Sums of squares for a spin-½ chain with XXZ and X terms

Each site n ∈ ℤ has a spin ½, with Pauli matrices Xₙ, Yₙ, Zₙ, and

H = Σₙ [XₙXₙ₊₁Zₙ₊₂ − Xₙ].

Bound the ground-state energy per site, e, by writing H as a constant plus squares.

Bounds are rounded outwards (lower ones down, upper ones up), but values after ≈ are rounded to the nearest. Gaps come from the printed numbers.

Term by term, e ≥ −2. Anticommuting terms do better: (X₁X₂Z₃ − X₃)² = 2, so e ≥ −√2 ≥ −1.415.

A square A†A has a nonnegative mean, and a Pauli string's lies in [−1, 1]. Write ≃ for equality once summed over translates.
A = 7 − 5X₃ + 2X₁Z₃ + 2X₁X₂Z₃ + X₂X₃Z₄ + X₃X₄Z₅ has A†A = 84 + 8X₂ − 70X₃ − 10X₄Z₅ + 28X₁Z₃ − 10X₂Z₄ + 28X₁X₂Z₃ + 14X₂X₃Z₄ + 14X₃X₄Z₅ ≃ 84 − 62X₁ − 10X₁Z₂ + 18X₁Z₃ + 56X₁X₂Z₃.
B = 6 − 4X₃ + X₂Z₃ + 2X₁X₂Z₃ + X₂X₃Z₄ + X₃X₄Z₅ has B†B = 59 + 4X₁ − 48X₃ + 12X₂Z₃ − 8X₄Z₅ − 8X₂Z₄ + 24X₁X₂Z₃ + 12X₂X₃Z₄ + 12X₃X₄Z₅ ≃ 59 − 44X₁ + 4X₁Z₂ − 8X₁Z₃ + 48X₁X₂Z₃.
The summand of H is then ≃ (1/164) A†A + (9/656) B†B − 867/656 − (3/164) X₁ + (1/164) X₁Z₂, so e ≥ −867/656 − 3/164 − 1/164 = −883/656 ≈ −1.3460.

Matrix-product states of bond dimension χ give e ≤ −1.284 (χ = 2), −1.29550 (χ = 4) and −1.29554 (χ = 8 to 32). From its unrounded means, the best has ⟨A†A⟩ = 2.828 and ⟨B†B⟩ = 1.99. With their weights these contribute 0.0172 + 0.0273 = 0.0445 to its excess of about 0.0505 over −883/656, and the leftover strings the rest. The best product state found has −1.25344, which puts the correlation energy at about 0.04210. Gaps to −1.29554 below are fractions of that.

A semidefinite program finds the best squares built from all strings, of limited length, in a window of sites, with leftover terms of H bounded by their size:

most factors | most sites spanned | window | strings | e ≥ | gap | time
1 | 1 | 4 | 13 | −2 | 17× | 0.02 s
1 | 1 | 12 | 37 | −2 | 17× | 0.03 s
2 | 2 | 4 | 40 | −1.339 | 103% | 0.04 s
2 | 2 | 10 | 112 | −1.311 | 37% | 0.5 s
2 | 3 | 6 | 100 | −1.2977 | 5.1% | 0.3 s
3 | 3 | 4 | 112 | −1.339 | 103% | 0.2 s
3 | 3 | 6 | 208 | −1.2971 | 3.7% | 4 s
2 | 3 | 10 | 184 | −1.29627 | 1.7% | 3 s

So −1.29627 ≤ e ≤ −1.29554. The lower bound comes from the row (2, 3, 10), by a separate certificate that is not printed. The row (2, 3, 6) falls from −1.2977 to −1.2991 when the squares may not use XₙZₙ₊₁ anywhere, −1.2991 without XₙYₙ₊₂, −1.2987 without XₙZₙ₊₂, −1.2985 without XₙYₙ₊₁, −1.2984 without Xₙ, −1.2980 without XₙXₙ₊₁, −1.2980 without Zₙ and −1.2979 without Yₙ. Other strings, which it uses no more than these, were not tested.

uncertified mean | best row's optimum | trial state
XₙXₙ₊₁Zₙ₊₂ | −0.428 | −0.424
Xₙ | 0.868 | 0.871
XₙZₙ₊₁ | −0.419 | −0.419
XₙZₙ₊₂ | −0.424 | −0.422